Building Bazley's bound for ¹Σ⁺, ³Σ⁺ and ³Π in He₂H³⁺ (line, R = 2.5 bohr)

Two electrons move in the continuum around fixed nuclei: He(1), He(2) and H lie on a line in that order, with spacing R, where R = 2.5. In atomic units Ĥ = h₁ + h₂ + 1/r₁₂, with h = −∇²/2 − 2/r_He(1) − 2/r_He(2) − 1/r_H. Energies omit the nuclear repulsion, 2/2.5 + 4/2.5 + 2/5 = 2.8. The point group is C∞v, of whose rotations about the z axis only multiples of 45° are used to sort the states. In each of the sectors ¹Σ⁺ (totally symmetric), ³Σ⁺ and ³Π (transforming like x), the levels are E₀ ≤ E₁ ≤ …, with each multiplet counted once. Which configurations carry the lower bound on E₀?

Bounds are rounded outwards (lower ones down, upper ones up), and M's diagonal is rounded up with a margin. Gaps and percentages come from the printed numbers.

The states of h below −0.587 are counted by the eigenvalues above 1 of its Birman–Schwinger kernel. Expanding that in 1950 Sturmians, with a bound on the rest, shows that eigenvalue number 30 is at most 0.981, so there are only 29: 11×σ + 5×π + 3×δ + φ. Gaussian orbitals |i⟩ approximate those, and 2×π + 5×σ more, marked °, allow for correlation. Bounds on their residuals prove h ≥ Σ eᵢ|i⟩⟨i| − 0.587(1 − P), where P projects on all 38. These are the main ones used below, with their radius about the centre of charge, their mean inverse distance from each kind of centre (which shows where they sit) and their e:

orbital | √⟨r²⟩ | ⟨1/r_He(1)⟩ | ⟨1/r_He(2)⟩ | ⟨1/r_H⟩ | e
1σ | 1.16 | 0.60 | 1.77 | 0.37 | −3.2341
2σ | 2.01 | 1.81 | 0.67 | 0.23 | −2.9733
3σ | 2.72 | 0.30 | 0.54 | 0.95 | −1.7376
1π | 2.15 | 0.45 | 0.57 | 0.30 | −1.5606
4σ | 2.3 | 0.61 | 0.69 | 0.34 | −1.4568
5σ | 3.3 | 0.48 | 0.38 | 0.34 | −1.2229
2π | 2.8 | 0.47 | 0.43 | 0.31 | −1.2116
3π | 4.0 | 0.28 | 0.36 | 0.32 | −0.9084
9σ | 5.7 | 0.28 | 0.22 | 0.19 | −0.6855
6π° | 3.0 | 0.34 | 0.90 | 0.32 | −0.5117
14σ° | 3.7 | 0.90 | 0.39 | 0.21 | −0.2390

Without repulsion a configuration has its bare energy, the sum of its e. A state with an electron outside P is only known to lie above −3.2341 − 0.587 = −3.8211, a ceiling on every bound from these orbitals. Bazley's projection restores part of the repulsion: by Cauchy–Schwarz, 1/r₁₂ is at least the operator that is (Q r₁₂ Q)⁻¹ on a set Q of configurations and 0 elsewhere, so that replacement lowers every level. A bound is set either by an eigenvalue of the matrix inside Q or by something left outside. Q starts from the lowest configuration. Each later step adds the lowest one outside if that holds the bound down, and otherwise the one that gains most at that step. The first few give a certificate: with their bare energies D on a diagonal and a rounded matrix M ≥ Q r₁₂ Q, completing squares in D + M⁻¹ − x leaves as many negative ones as there are eigenvalues below x. That is done with the exact M⁻¹ and shown rounded, without terms under 0.0005, and rounding M and x can leave it a little below the table's row for the same configurations. The conclusions use each table's last row, and not these short certificates.

¹Σ⁺ has 16·17/2 (σ⊗σ) + 7·8/2 (π⊗π) + 3·4/2 (δ⊗δ) + 1·2/2 (φ⊗φ) = 171 configurations. From above, 256 correlated Gaussians give −5.8378, which leaves 0.6304 to recover from bare (1σ)².

added to Q | its bare energy | bound set by | E₀ ≥ | recovered
(1σ)² | −3.2341 − 3.2341 = −6.4682 | 1σ 2σ | −6.2074 | 41.4%
1σ 2σ | −3.2341 − 2.9733 = −6.2074 | (2σ)² | −5.9466 | 82.7%
(2σ)² | −2.9733 − 2.9733 = −5.9466 | Q's matrix | −5.8715 | 94.7%
1σ 5σ | −3.2341 − 1.2229 = −4.4570 | Q's matrix | −5.8669 | 95.4%
1σ 3σ | −3.2341 − 1.7376 = −4.9717 | Q's matrix | −5.8626 | 96.1%
1σ 14σ° | −3.2341 − 0.2390 = −3.4731 | Q's matrix | −5.8606 | 96.4%
1σ 9σ | −3.2341 − 0.6855 = −3.9196 | Q's matrix | −5.8588 | 96.7%
all 171 |  | Q's matrix | −5.8467 | 98.6%

For the first four, with x = −5.868:

rows of M | rows of M⁻¹, to four decimals | diagonal of D + M⁻¹ − x
1.410  −0.509  0.364  0.182 | 0.8107  0.1782  −0.1302  −0.0273 | 0.2105
−0.509  1.872  −0.554  −0.255 | 0.1782  0.6448  0.1943  0.0345 | 0.3054
0.364  −0.554  1.488  0.096 | −0.1302  0.1943  0.7762  −0.0004 | 0.6976
0.182  −0.255  0.096  3.284 | −0.0273  0.0345  −0.0004  0.3087 | 1.7197

The quadratic form is about 1.720(v₄ − 0.016v₁ + 0.020v₂)² + 0.698(v₃ − 0.187v₁ + 0.278v₂)² + 0.251(v₂ + 0.858v₁)² + 0.0013v₁². Outside Q nothing is below 1σ 3σ at −4.9717, so E₀ ≥ −5.868, against the table's −5.8669. Ignoring everything outside Q, (1σ)² alone, with its own ⟨r₁₂⟩, would give the false −6.4682 + 1/1.409 ≈ −5.758. Using only M's diagonal would give −5.759, which is 0.0788 above the upper bound.

³Σ⁺ has 16·15/2 (σ⊗σ) + 7·6/2 (π⊗π) + 3·2/2 (δ⊗δ) = 144 configurations. From above, 256 correlated Gaussians give −5.7959, which leaves 0.4115 to recover from bare 1σ 2σ.

added to Q | its bare energy | bound set by | E₀ ≥ | recovered
1σ 2σ | −3.2341 − 2.9733 = −6.2074 | Q's matrix | −5.8225 | 93.5%
2σ 3σ | −2.9733 − 1.7376 = −4.7109 | Q's matrix | −5.8187 | 94.5%
2σ 5σ | −2.9733 − 1.2229 = −4.1962 | Q's matrix | −5.8156 | 95.2%
2σ 4σ | −2.9733 − 1.4568 = −4.4301 | Q's matrix | −5.8128 | 95.9%
1σ 5σ | −3.2341 − 1.2229 = −4.4570 | Q's matrix | −5.8115 | 96.2%
1σ 14σ° | −3.2341 − 0.2390 = −3.4731 | Q's matrix | −5.8102 | 96.5%
1σ 4σ | −3.2341 − 1.4568 = −4.6909 | Q's matrix | −5.8091 | 96.8%
all 144 |  | Q's matrix | −5.8008 | 98.8%

For the first three, with x = −5.818:

rows of M | rows of M⁻¹, to four decimals | diagonal of D + M⁻¹ − x
2.61  −0.36  −0.24 | 0.3918  0.0391  0.0360 | 0.0024
−0.36  4.05  −0.48 | 0.0391  0.2554  0.0422 | 1.3625
−0.24  −0.48  3.13 | 0.0360  0.0422  0.3287 | 1.9505

The quadratic form is about 1.951(v₃ + 0.018v₁ + 0.022v₂)² + 1.362(v₂ + 0.028v₁)² + 0.0007v₁². Outside Q nothing is below 1σ 3σ at −4.9717, so E₀ ≥ −5.818, against the table's −5.8156.

³Π has 16·7 (σ⊗π) + 7·3 (π⊗δ) + 3·1 (δ⊗φ) = 136 configurations. From above, 256 correlated Gaussians give −4.3397, which leaves 0.4550 to recover from bare 1σ 1π.

added to Q | its bare energy | bound set by | E₀ ≥ | recovered
1σ 1π | −3.2341 − 1.5606 = −4.7947 | 2σ 1π | −4.5339 | 57.3%
2σ 1π | −2.9733 − 1.5606 = −4.5339 | 1σ 2π | −4.4457 | 76.7%
1σ 2π | −3.2341 − 1.2116 = −4.4457 | Q's matrix | −4.3742 | 92.4%
1σ 3π | −3.2341 − 0.9084 = −4.1425 | Q's matrix | −4.3683 | 93.7%
1σ 6π° | −3.2341 − 0.5117 = −3.7458 | Q's matrix | −4.3654 | 94.4%
2σ 2π | −2.9733 − 1.2116 = −4.1849 | Q's matrix | −4.3629 | 94.9%
1π 5σ | −1.5606 − 1.2229 = −2.7835 | Q's matrix | −4.3610 | 95.3%
all 136 |  | Q's matrix | −4.3478 | 98.2%

For the first four, with x = −4.371:

rows of M | rows of M⁻¹, to four decimals | diagonal of D + M⁻¹ − x
2.38  −0.14  −0.20  −0.53 | 0.4384  0.0276  0.0343  0.0616 | 0.0147
−0.14  2.65  −0.29  −0.03 | 0.0276  0.3833  0.0404  0.0075 | 0.2204
−0.20  −0.29  2.90  −0.06 | 0.0343  0.0404  0.3514  0.0106 | 0.2767
−0.53  −0.03  −0.06  3.82 | 0.0616  0.0075  0.0106  0.2705 | 0.4990

The quadratic form is about 0.499(v₄ + 0.123v₁ + 0.015v₂ + 0.021v₃)² + 0.277(v₃ + 0.119v₁ + 0.145v₂)² + 0.214(v₂ + 0.102v₁)² + 0.0009v₁². Outside Q nothing is below 2σ 2π at −4.1849, so E₀ ≥ −4.371, against the table's −4.3683.

Taking out of the full Q every configuration with an orbital of one symmetry lowers the bounds by:

orbitals | ¹Σ⁺ | ³Σ⁺ | ³Π
σ | 0.6215 (to bare (1σ)²) | 0.4066 (to bare 1σ 2σ) | 0.4469 (to bare 1σ 1π)
π | 0.0036 | 0.0010 | 0.4469 (to bare 1σ 1π)
δ | under 0.0001 | under 0.0001 | 0.0022
φ | under 0.0001 | unused | under 0.0001

The full bounds took 28 s. In the vector that attains each (uncertified), the slack comes from the projected repulsion and from replacing h by e. Those two parts reach from the unrounded bound up to that vector's own true energy, and so need not add up to the gap to the Gaussians' upper bound. That gap is also given relative to the ionization energy (the ion's ground energy, from a separate trial function, less this level's upper bound: −3.232 + 5.837 = 2.605 for ¹Σ⁺, −3.232 + 5.795 = 2.563 for ³Σ⁺, −3.232 + 4.339 = 1.107 for ³Π).

sector | leading weights | true − projected repulsion | ⟨h₁ + h₂⟩ − bare | gap
¹Σ⁺ | (1σ)² 0.478, 1σ 2σ 0.414, (2σ)² 0.102 | 0.4582 − 0.4511 = 0.0071 | 0.0033 | 0.0089 (0.34%)
³Σ⁺ | 1σ 2σ 0.996, 2σ 3σ 0.0012 | 0.4022 − 0.4002 = 0.0020 | 0.0033 | 0.0049 (0.19%)
³Π | 1σ 1π 0.937, 1σ 3π 0.019, 2σ 2π 0.013 | 0.4181 − 0.4111 = 0.0070 | 0.0039 | 0.0081 (0.73%)